Stability against breakup of a negative biexciton with hole masses 2 and 1 and electron masses 3, 1 and 1 in a plane

Five point charges move in a continuous plane, with H = Σ pᵢ²/2mᵢ + Σᵢ<ⱼ qᵢqⱼ/rᵢⱼ and ħ = 1. Particles 1 to 5 have charges −1, +1, +1, −1, −1 and masses 3, 2, 1, 1, 1. E is the bottom of the spectrum, at zero total momentum, with identical particles symmetric in space. Labels such as 12 name groups of particles. Is there a bound state, and by how much?

All bounds are rounded outwards (lower ones down, upper ones up). Percentages come from the printed numbers and, except the first trial function's, are rounded down.

By the HVZ theorem the continuum starts at the lowest breakup into two fragments. A trial energy proves binding only against lower bounds on those. A fragment with no attraction counts as 0, and a pair with attraction −g/r and ν = 1/mᵢ + 1/mⱼ has −2g²/ν. Triples are bounded below by a verified local energy (Barta) or by their pairs, and quadruples by a splitting into triples. Upper bounds come from Gaussians or from their own breakups. Rounded outwards:
12: g = 1, ν = 5/6, energy −2.4
13: g = 1, ν = 4/3, energy −1.5
24, 25: g = 1, ν = 1.5, energy [−1.3334, −1.3333]
34, 35: g = 1, ν = 2, energy −1
123: [−2.4188, −2.4090], at least 0.37% below its pair 12
124, 125: [−2.4128, −2.4032], at least 0.13% below its pair 12
134, 135: [−1.5285, −1.5201], at least 1.3% below its pair 13
234, 235: [−1.3772, −1.3697], at least 2.7% below its pair 24
245: [−1.4961, −1.4861], at least 11% below its pair 24
345: [−1.1297, −1.1215], at least 12% below its pair 34
1234, 1235: [−4.0969, −3.5013]
1245: [−2.5618, −2.4032]
1345: [−1.7723, −1.5201]
2345: [−3.1185, −2.5622]

The breakups, up to symmetry, are:
fragments | their charges | energy
345 + 12 | −1, 0 | [−3.5297, −3.5215]
1234 + 5 | 0, −1 | [−4.0969, −3.5013]
124 + 35 | −1, 0 | [−3.4128, −3.4032]
245 + 13 | −1, 0 | [−2.9961, −2.9861]
134 + 25 | −1, 0 | [−2.8619, −2.8534]
2345 + 1 | 0, −1 | [−3.1185, −2.5622]
123 + 45 | +1, −2 | [−2.4188, −2.4090]
1245 + 3 | −2, +1 | [−2.5618, −2.4032]
1345 + 2 | −2, +1 | [−1.7723, −1.5201]
234 + 15 | +1, −2 | [−1.3772, −1.3697]
145 + 23 | −3, +2 | 0
The threshold is in [−4.0969, −3.5215].

A first trial function is exp(−Σ aᵢⱼrᵢⱼ²), with a₁₂ = 2.3, a₁₃ = 0.0060, a₂₄ = a₂₅ = 0.0047, a₃₄ = a₃₅ = 0.16 and the rest zero. Its kinetic energy is Σaν ≈ (2.3 × 5/6 + 0.0060 × 4/3 + 2 × 0.0047 × 1.5 + 2 × 0.16 × 2) ≈ 2.58. Each ⟨1/r⟩ is √(2π/Ω), where Ω is the pair's resistance in a network of conductances aᵢⱼ: Ω₁₂ = 0.4341, Ω₁₃ = 66.24, Ω₁₄ = Ω₁₅ = 68.60, Ω₂₃ = 66.15, Ω₂₄ = Ω₂₅ = 68.50, Ω₃₄ = Ω₃₅ = 6.126, Ω₄₅ = 12.14. The potential energy is −3.804 − 0.3080 + 2 × 0.3026 + 0.3082 − 2 × 0.3029 − 2 × 1.013 + 0.7194 ≈ −5.11. The total, about −2.53, is 38% short of −4.0969.

Sums of such Gaussians, symmetrized and with every aᵢⱼ locally optimized as a random search adds terms, under a growing cap on their widths, give in ball arithmetic the upper bounds U. Margins are relative, and rounded down.
Gaussians | U | margin below −4.0969 | below −3.5215 (no proof) | seconds
1 | −2.73 | −33.4% | −22.5% | 0.07
4 | −3.37 | −17.8% | −4.31% | 0.3
12 | −3.53 | −13.9% | 0.241% | 0.7
35 | −3.6615 | −10.7% | 3.97% | 1.7
100 | −3.6945 | −9.83% | 4.91% | 5.2
300 | −3.7012 | −9.66% | 5.10% | 31

The best U is 0.18 below the fragments' own upper bound, but two upper bounds prove nothing. Binding stays unproved until 1234 + 5 can be shown to lie above −3.7012. A separate splitting of H into triples gives E ≥ −5.271, so the binding energy is at most 1.75.

In the last trial state (⟨1/r⟩ is rounded so as to raise the energy, and ⟨r⟩ is uncertified):
pairs | qᵢqⱼ | ⟨1/r⟩ | ⟨r⟩ | ⟨r⟩ of the pair alone
12 | −1 | 4.1015 | 0.530 | 0.417
13 | −1 | 1.7014 | 1.24 | 0.667
14, 15 | +1 | 0.99568 | 1.65 | –
23 | +1 | 1.2171 | 1.34 | –
24, 25 | −1 | 1.3022 | 1.59 | 0.750
34, 35 | −1 | 1.4592 | 1.46 | 1.00
45 | +1 | 0.71518 | 2.14 | –